Slowest relaxation of a stirred mixture of 3 species

N particles react by
2A ⇌ A + B, k = 1 forward, 3 back
2A ⇌ A + C, k = 1 forward, 3 back
2A ⇌ 2B, k = 1 forward, 9 back
A + C ⇌ B + C, k = 1 forward, 3 back
A + C ⇌ 2C, k = 1 forward, 3 back
2B ⇌ 2C, k = 1 forward, 1 back
at rates k·nn′/N, or k·n(n − 1)/N for like reactants. Bound the master equation's least nonzero decay rate Δ, over all compositions, as N → ∞.

All bounds are rounded outwards (lower ones down, upper ones up). The percentage width comes from the printed bounds.

Write dp/dt = −Hp/N. Detailed balance holds at A:B:C = 3:1:1, so H is similar to a sum of positive terms hᵢⱼ, one for each pair of particles. Two particles: H = [[6,−3,−3,−18,0,0], [−2,3,0,0,0,0], [−2,0,5,0,−3,−6], [−2,0,0,20,0,−2], [0,0,−1,0,3,0], [0,0,−1,−2,0,8]] on AA,AB,AC,BB,BC,CC. So a pair term has norm at most 22.579.

Upper bounds. The fractions obey a′ = −4a² + 3ab + ac + 18b² + 3bc + 3c², b′ = 3a² − 3ab + ac − 20b² − 3bc + 2c², c′ = a² − 2ac + 2b² − 5c². Near an equilibrium, linear observables are eigenfunctions up to an error of order 1/√N, so each nonzero eigenvalue x of the linearized dynamics is at least Δ. Its matrix is minus the Jacobian. For example, by composition A:B:C,
3:1:1 has [[20,−48,−12], [−16,52,−4], [−4,−4,16]]/5, x(x − 4)(5x − 68) = 0, so Δ ≤ 4.

Lower bounds. H² sums products of pair terms that coincide (≥ 0), share one particle (T) or are disjoint (R ≥ 0). If T + tR ≥ κH for n particles and some fixed t, averaging over the n-subsets of N particles gives T + tR(n − 3)/(N − 3) ≥ κH(N − 2)/(n − 2). For large N the left side is at most H², so Δ ≥ κ/(n − 2). For n = 3, κ is the least generalized eigenvalue away from the zero mode. On the class of connected states on which H acts:
AAA,AAB,AAC,ABB,ABC,ACC,BBB,BBC,BCC,CCC: H = [[18,−6,−6,−18,0,0,0,0,0,0], [−6,12,0,−6,−3,0,−54,0,0,0], [−6,0,16,0,−6,−12,0,−18,0,0], [−6,−2,0,26,0,−2,0,0,0,0], [0,−2,−4,0,11,0,0,−6,−6,0], [0,0,−4,−2,0,18,0,0,−6,−18], [0,−2,0,0,0,0,60,0,−2,0], [0,0,−2,0,−1,0,0,26,0,−6], [0,0,0,0,−1,−2,−6,0,14,0], [0,0,0,0,0,−2,0,−2,0,24]], T = [[252,−90,−138,−288,45,54,324,108,0,0], [−90,192,36,−102,−36,12,−2484,0,72,0], [−138,36,236,84,−93,−264,0,−252,90,162], [−96,−34,28,330,0,−32,0,0,12,36], [30,−24,−62,0,96,42,0,−138,−72,36], [18,4,−88,−32,21,270,36,60,−144,−522], [12,−92,0,0,0,4,2400,0,−92,0], [12,0,−28,0,−23,20,0,266,0,−132], [0,8,10,4,−12,−48,−276,0,128,18], [0,0,6,4,2,−58,0,−44,6,402]], κ = 1.634
So Δ ≥ 1.63.

Lower bounds on Δ as n grows. Knabe's version uses only the n-particle gap ε and the pair term's norm, and the other columns are κ/(n − 2):
n | largest matrix | gap ε of H ≥ | Knabe (ε − 22.579)/(n − 2) | t = 0 | t = 1 | t = 100 | seconds
3 | 10 | 6.839 | none | 1.63 | 1.63 | 1.63 | 0.02
4 | 15 | 10.98 | none | 2.41 | 2.87 | 3.962 | 0.03
5 | 21 | 15.04 | none | 2.73 | 3.25 | 3.983 | 0.02
7 | 36 | 23.09 | 0.1022 | 3.03 | 3.55 | 3.9918 | 0.03
10 | 66 | 35.13 | 1.56 | 3.23 | 3.71 | 3.9953 | 0.04
15 | 136 | 55.15 | 2.50 | 3.36 | 3.82 | 3.9973 | 0.1
25 | 351 | 95.16 | 3.15 | 3.45 | 3.900 | 3.9985 | 0.7

So 3.9985 ≤ Δ ≤ 4, a width of 0.038% of the upper bound. A worst state (uncertified) at n = 25, t = 100 has mean composition 58:19:23%, against 60:20:20% for the best equilibrium above.